Weighted clusters for the transverse-field Ising model on a modulated body-centred cubic lattice, J = (−0.3, 0.2, 1, 0.2), h = 0.5

Spins 1/2 with Pauli matrices X, Y, Z sit on an infinite body-centred cubic lattice with a periodic pattern of couplings. Its 3D cell has four sites (A1 to A4), and A2(−1,0,0) is A2 shifted by (−1,0,0) cells. Each cell's 16 bonds form four symmetry classes:
class 1, J₁ = −0.3: A1–A2, A1–A3, A2–A4, A3–A4 (making squares)
class 2, J₂ = 0.2: A1–A2(−1,0,0), A1–A3(−1,0,0), A2–A4(1,0,0), A3–A4(1,0,0) (making squares)
class 3, J₃ = 1: A1–A2(−1,0,−1), A1–A3(−1,−1,0), A2–A4(1,−1,0), A3–A4(1,0,−1) (making squares)
class 4, J₄ = 0.2: A1–A2(0,0,−1), A1–A3(0,−1,0), A2–A4(0,−1,0), A3–A4(0,0,−1) (making squares)
H = Σ J ZᵢZⱼ − h Σ Xᵢ counts each bond once, with h = 0.5. Bound the ground-state energy per site, e.

Bounds are rounded outwards (lower ones down, upper ones up). Gaps and percentages come from the printed numbers.

Let z₁, z₂, z₃, z₄ be the means of ⟨ZZ⟩ over each class and x that of ⟨X⟩ over the sites. Then e = −0.3 z₁ + 0.2 z₂ + z₃ + 0.2 z₄ − 0.5 x. A site's X term anticommutes with its half of its bonds, of norm 1.7. Their squares add, so e ≥ −√(0.5² + 1.7²) ≥ −1.7721.

Any state bounds e from above. These repeat a unit along the given cell vectors, perhaps with commuting or disjoint gates on top, so that interval arithmetic can evaluate them on the infinite lattice.
optimized unit | repeated by | e ≤
eight unentangled spins | (2,0,0) (0,1,0) (0,0,1) | −1.3480
eight spins with 32 commuting gates exp(−iθSᶻSᶻ), one a bond, in local axes | (2,0,0) (0,1,0) (0,0,1) | −1.3483
one 16-site cluster | (2,0,0) (0,1,1) (0,1,−1) | −1.3482
one 16-site cluster joined by four 4-site gates | (2,0,0) (1,1,−1) (0,1,1) | −1.3483

For Anderson's cluster bound, spread one cell's total couplings, −1.2 for z₁, 0.8 for z₂, 4 for z₃, 0.8 for z₄ and −2 for x, over the matching terms in a cluster, to make an operator W. Averaged over its symmetry copies, ⟨W⟩ = 4e in the ground state, so e ≥ λ/4 for its lowest eigenvalue λ. The weights can be tuned, and other terms added with weights that cancel over equivalent places, since neither changes that average. These are five of 37 clusters tried with tuned weights, each the best trade-off of bound and simplicity in its size range, except III, picked as a weaker contrast:
I, a class-1 bond with four of its 14 neighbours: A1, A2, A3(0,−1,0), A4(0,−1,0), A1(1,0,0), A2(−1,0,0)
II, a class-1 bond with six of its 14 neighbours: A1, A2, A3(0,−1,0), A4(0,−1,0), A1(1,0,0), A2(−1,0,0), A1(0,0,1), A2(0,0,−1)
III, a square with four of its 20 neighbours: A1, A2(−1,0,0), A4(0,−1,0), A3(−1,−1,0), A2, A1(−1,0,0), A3(0,−1,0), A4(−1,−1,0)
IV, a class-1 bond with eight of its 14 neighbours: A1, A2, A3(0,−1,0), A4(0,−1,0), A1(1,0,0), A2(−1,0,0), A1(0,0,1), A2(0,0,−1), A3(−1,0,0), A4(1,0,0)
V, a square with eight of its 20 neighbours: A1, A2, A4(0,−1,0), A3(0,−1,0), A1(1,0,0), A2(−1,0,0), A3(−1,−1,0), A4(1,−1,0), A1(0,0,1), A2(0,0,−1), A3(0,−1,1), A4(0,−1,−1)

The table has certified lower bounds on e, with the number of free weights in brackets. The gap is from a row's best bound to the best trial state's energy, relative to that energy's magnitude, 1.3483.
cluster | sites | bonds by class | equal weights | tuned weights | added pair terms | added three-site terms | gap | seconds
I | 6 | 2+2+2+2 | −1.4022 | −1.3537 (3) | −1.3537 (5) | −1.3536 (12) | 0.39% | 0.2
II | 8 | 2+2+4+4 | −1.3800 | −1.3502 (6) | −1.3501 (12) | −1.3501 (30) | 0.13% | 0.6
III | 8 | 4+2+2+4 | −1.4830 | −1.3614 (1) | −1.3521 (4) | −1.3521 (11) | 0.28% | 0.5
IV | 10 | 2+4+4+4 | −1.5721 | −1.3502 (8) | −1.3499 (31) | −1.3499 (146) | 0.12% | 13
V | 12 | 2+4+8+8 | −1.3686 | −1.3501 (5) | −1.3488 (14) | not run | 0.037% | 2
On V, tuned weights close 91% of the gap from −1.3686 and added pair terms 6.4%.

Number the sites of II from 1 to 8. Each row's terms share its weight evenly.
for | terms | equal weight | mean in a ground state of that W | tuned weight
z₁ | 1–2 | −0.6 | 0.769 | −0.002
z₁ | 3–4 | −0.6 | 0.972 | −1.198
z₂ | 1–6, 2–5 | 0.8 | −0.105 | 0.8
z₃ | 3–5, 4–6 | 2 | −0.976 | 2.694
z₃ | 5–8, 6–7 | 2 | −0.956 | 1.306
z₄ | 1–3, 2–4 | 0.4 | 0.098 | 0.613
z₄ | 1–8, 2–7 | 0.4 | 0.087 | 0.187
x | 1, 2 | −0.5 | 0.637 | 0
x | 3, 4 | −0.5 | 0.165 | −0.99
x | 5, 6 | −0.5 | 0.137 | −0.761
x | 7, 8 | −0.5 | 0.264 | −0.249
Equal weights let x be 0.137 on site 5 but 0.637 on the equivalent site 1. Tuning gives these two terms the weights −0.38 and 0, and both means become 0.204 in a mixture of the tuned W's lowest states. With these rounded weights, interval Cholesky factorization proves W ≥ −5.4005, so e ≥ −1.3502.

The best lower bound is the table's entry for V with added pair terms, whose certificate isn't printed. So −1.3488 ≤ e ≤ −1.3483. Diagonalizing 16 sites with periods (2,0,0) (0,1,1) (0,1,−1) gives an uncertified −1.3483.

Retuning cluster II, without added terms, at other values of h gives these bounds, beside some of its uncertified means:
h | e ≥ | x
0.1 | −1.3020 | 0.04
0.3 | −1.3179 | 0.12
0.7 | −1.4006 | 0.30
0.9 | −1.4738 | 0.43
1.3 | −1.7031 | 0.69
Used as a trial state at another h, the original ground state has energy e + (−x)(h − 0.5), which can't be below that row's bound. Since e ≤ −1.3483, h = 0.7 gives x ≤ (−1.4006 + 1.3483)/(−0.2) ≤ 0.262 and h = 0.3 gives x ≥ (−1.3179 + 1.3483)/0.2 ≥ 0.152.